The total spin of the ground state of a Heisenberg magnet on a graph of nine sites and twelve bonds

Site i has spin sᵢ and spin vector Sᵢ (ħ = 1). How large can the total spin of a ground state be, and how much does a larger spin cost?
  (a) H = S₁·S₂ + S₁·S₃ + S₂·S₃ + S₃·S₄ + S₃·S₅ + S₄·S₅ + S₄·S₆ + S₄·S₇ + S₅·S₈ + S₅·S₉ + S₆·S₇ + S₈·S₉, with all spins 1/2
  (b) H = 5S₁·S₂ + S₁·S₃ + 2S₂·S₃ + 2S₃·S₄ + 2S₃·S₅ + 2S₄·S₅ + 2S₄·S₆ + S₄·S₇ + 2S₅·S₈ + S₅·S₉ + 5S₆·S₇ + 5S₈·S₉, with all spins 1/2
  (c) H = S₁·S₂ + 2S₁·S₃ + 2S₂·S₃ + S₃·S₄ + S₃·S₅ + S₄·S₅ + 2S₄·S₆ + 2S₄·S₇ + 2S₅·S₈ + 2S₅·S₉ + S₆·S₇ + S₈·S₉, with all spins 1/2

Bounds are rounded outwards (lower ones down, upper ones up). Percentages come from the rounded numbers as printed.

(a) First take the state with
  the singlets S₁·S₂ = S₃·S₅ = S₆·S₇ = S₈·S₉ = −3/4
  S₄ᶻ = 1/2
A bond between separate factors of the state gives ⟨Sᵢᶻ⟩⟨Sⱼᶻ⟩. This gives ⟨H⟩ = −3/4 − 3/4 − 3/4 − 3/4 = −3.

Over all pairs of a group with total spin S, Σ Sᵢ·Sⱼ = [S(S+1) − Σ sᵢ(sᵢ+1)]/2. When a block's field μ equals one of its allowed values of S, S(S+1)/2 − μS is least there. A multiplet of spin 5/2 or more has a member with Σᵢ Sᵢᶻ ≥ 5/2. On it, write H as the sum of the left sides in
  S₁·S₂ + S₁·S₃ + S₂·S₃ − (3/2)(S₁ + S₂ + S₃)ᶻ ≥ (15/4 − 3·(3/4))/2 − 9/4 = −3/2
  S₃·S₄ + S₃·S₅ + S₄·S₅ ≥ (3/4 − 3·(3/4))/2 = −3/4
  S₄·S₆ + S₄·S₇ + S₆·S₇ − (3/2)(S₄ + S₆ + S₇)ᶻ ≥ −3/2
  S₅·S₈ + S₅·S₉ + S₈·S₉ − (3/2)(S₅ + S₈ + S₉)ᶻ ≥ −3/2
  (3/2)Σᵢ Sᵢᶻ ≥ 15/4
The shared terms add up: −1·(3/2) + 3/2 = 0 for S₁ᶻ, S₂ᶻ, S₃ᶻ, S₄ᶻ, S₆ᶻ, S₇ᶻ, S₅ᶻ, S₈ᶻ, S₉ᶻ. So its energy is at least −3/2 = −1.5.

Every ground state therefore has spin at most 3/2, and reaching spin 5/2 costs at least −3/2 + 3 = 3/2 = 1.5. Numerically (uncertified) the two energies are −3.000 and −1.344, so that is 91% of the true cost.

(b) First take 5a − b, where a = (1,2)(3,4)(6,7)(8,9), b = (1,2)(3,4)(5,8)(6,7) are products of singlets (↑↓ − ↓↑)/√2, with the free spin up. Between two of them, Sᵢ·Sⱼ is −3/4 or 3/4 times the overlap if their bonds link i to j in an odd or even number of steps, and otherwise 0. So
  ⟨a|H|a⟩ = (3/4)(−5 − 2 − 5 − 5) = −51/4
  ⟨a|b⟩ = −1/2, ⟨a|H|b⟩ = (−3/8)(−5 − 2 − 2 + 1 − 5 − 5) = 27/4
  ⟨b|H|b⟩ = (3/4)(−5 − 2 − 2 − 5) = −21/2
and ⟨H⟩ = [25·(−51/4) − 10·(27/4) − 21/2]/[25 − 10·(−1/2) + 1] = −1587/124 ≤ −12.7983.

If the spins of two groups of sites add up to p ≥ q, the scalar product of their spin vectors is at least −q(p + 1). Two groups of sites whose spins add up to p and q have, at total spin S, a scalar product of at least [S(S+1) − p(p+1) − q(q+1)]/2. A multiplet of spin 3/2 or more has a member with Σᵢ Sᵢᶻ ≥ 3/2. On it, write H as the sum of the left sides in
  3[S₁·S₂ − (S₁ + S₂)ᶻ] ≥ 3[(2 − 2·(3/4))/2 − 1] = −9/4
  3[S₆·S₇ − (S₆ + S₇)ᶻ] ≥ −9/4
  3[S₈·S₉ − (S₈ + S₉)ᶻ] ≥ −9/4
  S₂·(S₁ + S₃) ≥ −(1/2)·2 = −1
  S₆·(S₄ + S₇) ≥ −1
  S₈·(S₅ + S₉) ≥ −1
  S₁·S₂ + S₁·S₃ + S₂·S₃ ≥ −3/4
  2[S₃·S₄ + S₃·S₅ + S₄·S₅ − (3/2)(S₃ + S₄ + S₅)ᶻ] ≥ 2[(15/4 − 3·(3/4))/2 − 9/4] = −3
  S₄·S₆ + S₄·S₇ + S₆·S₇ ≥ −3/4
  S₅·S₈ + S₅·S₉ + S₈·S₉ ≥ −3/4
  3Σᵢ Sᵢᶻ ≥ 9/2
Here 3 + 1 + 1 = 5 for S₁·S₂, S₆·S₇, S₈·S₉; −3 + 3 = 0 for S₁ᶻ, S₂ᶻ, S₆ᶻ, S₇ᶻ, S₈ᶻ, S₉ᶻ; 1 + 1 = 2 for S₂·S₃, S₄·S₆, S₅·S₈; −2·(3/2) + 3 = 0 for S₃ᶻ, S₄ᶻ, S₅ᶻ. So its energy is at least −21/2 = −10.5.

Every ground state therefore has spin 1/2, and reaching spin 3/2 costs at least −21/2 + 1587/124 = 285/124 ≥ 2.2983. Numerically the two energies are −12.876 and −10.060, so that is 82% of the true cost.

(c) First take the state with
  S₁ + S₂ (spin 1) and S₃ coupled to spin 1/2 down, with scalar product −1 and ⟨S₁ᶻ⟩ = ⟨S₂ᶻ⟩ = −1/3, ⟨S₃ᶻ⟩ = 1/6
  S₅ and S₈ + S₉ (spin 1) coupled to spin 1/2 up, with scalar product −1 and ⟨S₅ᶻ⟩ = −1/6, ⟨S₈ᶻ⟩ = ⟨S₉ᶻ⟩ = 1/3
  S₆ + S₇ (spin 1) and S₄ coupled to spin 1/2 up, with scalar product −1 and ⟨S₄ᶻ⟩ = −1/6, ⟨S₆ᶻ⟩ = ⟨S₇ᶻ⟩ = 1/3
In a group of sites at its largest spin p, Sᵢ acts as sᵢ/p times the group's spin, and an inner bond gives sᵢsⱼ. The moments follow from a rule: if spins p and q are coupled to total spin S with Sᶻ = S, the first has the mean z component [S(S+1) + p(p+1) − q(q+1)]/(2S + 2). This gives ⟨H⟩ = 1/4 + 2·(−1/2) + 2·(−1/2) + (1/6)·(−1/6) + (1/6)·(−1/6) + (−1/6)·(−1/6) + 2·(−1/2) + 2·(−1/2) + 2·(−1/2) + 2·(−1/2) + 1/4 + 1/4 = −95/18 ≤ −5.2777.

A multiplet of spin 5/2 or more has a member with Σᵢ Sᵢᶻ ≥ 5/2. On it, write H as the sum of the left sides in
  S₃·(S₁ + S₂) − (3/2)(S₁ + S₂ + S₃)ᶻ ≥ (15/4 − 3/4 − 2)/2 − 9/4 = −7/4
  S₄·(S₆ + S₇) − (3/2)(S₄ + S₆ + S₇)ᶻ ≥ −7/4
  S₅·(S₈ + S₉) − (3/2)(S₅ + S₈ + S₉)ᶻ ≥ −7/4
  S₁·S₂ + S₁·S₃ + S₂·S₃ − (3/2)(S₁ + S₂ + S₃)ᶻ ≥ (15/4 − 3·(3/4))/2 − 9/4 = −3/2
  S₃·S₄ + S₃·S₅ + S₄·S₅ ≥ −3/4
  S₄·S₆ + S₄·S₇ + S₆·S₇ − (3/2)(S₄ + S₆ + S₇)ᶻ ≥ −3/2
  S₅·S₈ + S₅·S₉ + S₈·S₉ − (3/2)(S₅ + S₈ + S₉)ᶻ ≥ −3/2
  3Σᵢ Sᵢᶻ ≥ 15/2
Here 1 + 1 = 2 for S₁·S₃, S₂·S₃, S₄·S₆, S₄·S₇, S₅·S₈, S₅·S₉; −1·(3/2) − 1·(3/2) + 3 = 0 for S₃ᶻ, S₁ᶻ, S₂ᶻ, S₄ᶻ, S₆ᶻ, S₇ᶻ, S₅ᶻ, S₈ᶻ, S₉ᶻ. So its energy is at least −3.

Every ground state therefore has spin at most 3/2, and reaching spin 5/2 costs at least −3 + 95/18 = 41/18 ≥ 2.2777. Numerically the two energies are −5.427 and −2.798, so that is 87% of the true cost.